Weighted clusters for the transverse-field Ising ferromagnet on the Kekulé honeycomb lattice, J = (−0.8, −1), h = 1.2

Spins 1/2 with Pauli matrices X, Y, Z sit on the infinite Kekulé honeycomb lattice. Its 2D cell has six sites (A1 to A6), and A6(0,−1) is A6 shifted by (0,−1) cells. Each cell's nine bonds form two symmetry classes:
class 1, J₁ = −0.8: A1–A2, A1–A4, A2–A3, A3–A6, A4–A5, A5–A6 (making hexagons)
class 2, J₂ = −1: A1–A6(0,−1), A2–A5(1,−1), A3–A4(1,0) (making dimers)
H = Σ J ZᵢZⱼ − h Σ Xᵢ counts each bond once, with h = 1.2. Bound the ground-state energy per site, e.

Bounds are rounded outwards (lower ones down, upper ones up). Gaps and percentages come from the printed numbers.

Let z₁, z₂ be the means of ⟨ZZ⟩ over each class and x that of ⟨X⟩ over the sites. Then e = −0.8 z₁ − 0.5 z₂ − 1.2 x. A site's X term anticommutes with its half of its bonds, of norm 1.3. Their squares add, so e ≥ −√(1.2² + 1.3²) ≥ −1.7692.

Any state bounds e from above. These repeat a unit along the given cell vectors, perhaps with commuting or disjoint gates on top, so that interval arithmetic can evaluate them on the infinite lattice.
optimized unit | repeated by | e ≤
six unentangled spins | (1,0) (0,1) | −1.5769
six spins with 9 commuting gates exp(−iθSᶻSᶻ), one a bond, in local axes | (1,0) (0,1) | −1.5845
one 14-site and one 10-site cluster | (2,−2) (1,1) | −1.5829
one 14-site and one 10-site cluster joined by six 4-site gates | (2,−2) (1,1) | −1.5851

For Anderson's cluster bound, spread one cell's total couplings, −4.8 for z₁, −3 for z₂ and −7.2 for x, over the matching terms in a cluster, to make an operator W. Averaged over its symmetry copies, ⟨W⟩ = 6e in the ground state, so e ≥ λ/6 for its lowest eigenvalue λ. The weights can be tuned, and other terms added with weights that cancel over equivalent places, since neither changes that average. These are six of 44 clusters tried with tuned weights, each the best trade-off of bound and simplicity in its size range, except II, picked as a weaker contrast:
I, a class-2 bond with three of its four neighbours: A1, A6(0,−1), A4, A2, A5(0,−1)
II, a hexagon: A1, A4, A3(−1,0), A2(−1,0), A5(0,−1), A6(0,−1)
III, a class-2 bond with its four neighbours and one further site: A1, A6(0,−1), A4, A2, A5(0,−1), A3(0,−1), A2(−1,0)
IV, A1 with its three neighbours and five further sites: A1, A6(0,−1), A2, A4, A3, A5, A6, A3(−1,0), A5(1,−1)
V, a class-2 bond with its four neighbours and four further sites: A1, A6(0,−1), A2, A4, A3(0,−1), A5(0,−1), A2(−1,0), A3(−1,0), A4(1,−1), A5(1,−1)
VI, a class-1 hexagon with its six neighbours: A1, A2, A3, A6, A5, A4, A1(0,1), A3(−1,0), A4(1,0), A6(0,−1), A2(−1,1), A5(1,−1)

The table has certified lower bounds on e, with the number of free weights in brackets. The gap is from a row's best bound to the best trial state's energy, relative to that energy's magnitude, 1.5851.
cluster | sites | bonds by class | equal weights | tuned weights | added pair terms | added three-site terms | gap | seconds
I | 5 | 3+1 | −1.6876 | −1.6116 (6) | −1.6084 (16) | −1.6075 (48) | 1.4% | 0.1
II | 6 | 3+3 | −1.6168 | none free | none free | none free | 2.0% | <0.1
III | 7 | 4+2 | −1.6571 | −1.5970 (10) | −1.5939 (45) | −1.5930 (179) | 0.50% | 2
IV | 9 | 6+3 | −1.6260 | −1.5919 (8) | −1.5902 (41) | not run | 0.32% | 0.7
V | 10 | 6+5 | −1.6046 | −1.5909 (4) | −1.5891 (17) | −1.5889 (63) | 0.24% | 3
VI | 12 | 6+6 | −1.6817 | −1.5882 (1) | none free | not run | 0.20% | 1
On VI, tuned weights close 97% of the gap from −1.6817 and added pair terms none. The 5 sites of I beat the 6 of II by 0.0093.

Number the sites of IV from 1 to 9. Each row's terms share its weight evenly.
for | terms | equal weight | mean in a ground state of that W | tuned weight
z₁ | 1–3, 1–4 | −1.6 | 0.800 | −3.46
z₁ | 3–5, 4–6 | −1.6 | 0.748 | −1.29
z₁ | 5–7, 6–7 | −1.6 | 0.706 | −0.05
z₂ | 1–2 | −1 | 0.692 | −1.3
z₂ | 3–9, 4–8 | −2 | 0.688 | −1.7
x | 1 | −0.8 | 0.425 | −2.26
x | 2 | −0.8 | 0.694 | −0.57
x | 3, 4 | −1.6 | 0.438 | −3.04
x | 5, 6 | −1.6 | 0.565 | −0.59
x | 7 | −0.8 | 0.580 | 0
x | 8, 9 | −1.6 | 0.698 | −0.74
Equal weights let x be 0.425 on site 1 but 0.698 on the equivalent site 8. Tuning gives these two terms the weights −2.3 and −0.37, and both means become 0.523 in a mixture of the tuned W's lowest states. With these rounded weights, interval Cholesky factorization proves W ≥ −9.5513, so e ≥ −1.5919.

That optimum still tells apart operators that the lattice makes equivalent. Added terms equalize the set below, the best of up to four tried, using two of the 33 further free weights.
added terms | mean beforehand | weight
Y₁Y₃, Y₁Y₄ | −0.104 | −0.25
Y₃Y₅, Y₄Y₆ | −0.084 | 0.25
Y₅Y₇, Y₆Y₇ | −0.068 | 0
The eleven earlier weights are now −4.06, −0.7, −0.04, −1.29, −1.71, −2.54, −0.57, −3.05, −0.31, 0, −0.73. With this rounding, W ≥ −9.5485, so e ≥ −1.5915, a gain of 0.0004. The table's −1.5902 comes from a separate certificate, with all 41 free weights tuned to seven decimals.

The best lower bound is the table's entry for VI with tuned weights, whose certificate isn't printed. So −1.5882 ≤ e ≤ −1.5851, which is 0.0082 to 0.0113 below the unentangled state's −1.5769. Quantum Monte Carlo on 864 sites at temperature 1/10 gives an uncertified −1.5859 ± 0.0003.
uncertified mean | optimum of cluster VI | best trial state | difference × coefficient in e
z₁ | 0.7518 | 0.7645 | −0.0102
z₂ | 0.7593 | 0.7707 | −0.0057
x | 0.5059 | 0.4901 | 0.0190
The last column adds up to 0.0031, which is cluster VI's gap.

Retuning cluster V, without added terms, at other values of h gives these bounds, beside its uncertified means:
h | e ≥ | z₁ | z₂ | x
0.45 | −1.3392 | 0.97 | 0.97 | 0.17
0.7 | −1.3955 | 0.92 | 0.92 | 0.28
0.95 | −1.4782 | 0.85 | 0.85 | 0.39
1.45 | −1.7396 | 0.59 | 0.58 | 0.67
1.7 | −1.9241 | 0.44 | 0.44 | 0.80
2.2 | −2.3552 | 0.28 | 0.28 | 0.91
Used as a trial state at another h, the original ground state has energy e + (−x)(h − 1.2), which can't be below that row's bound. Since e ≤ −1.5851, h = 1.45 gives x ≤ (−1.7396 + 1.5851)/(−0.25) ≤ 0.618 and h = 0.95 gives x ≥ (−1.4782 + 1.5851)/0.25 ≥ 0.427.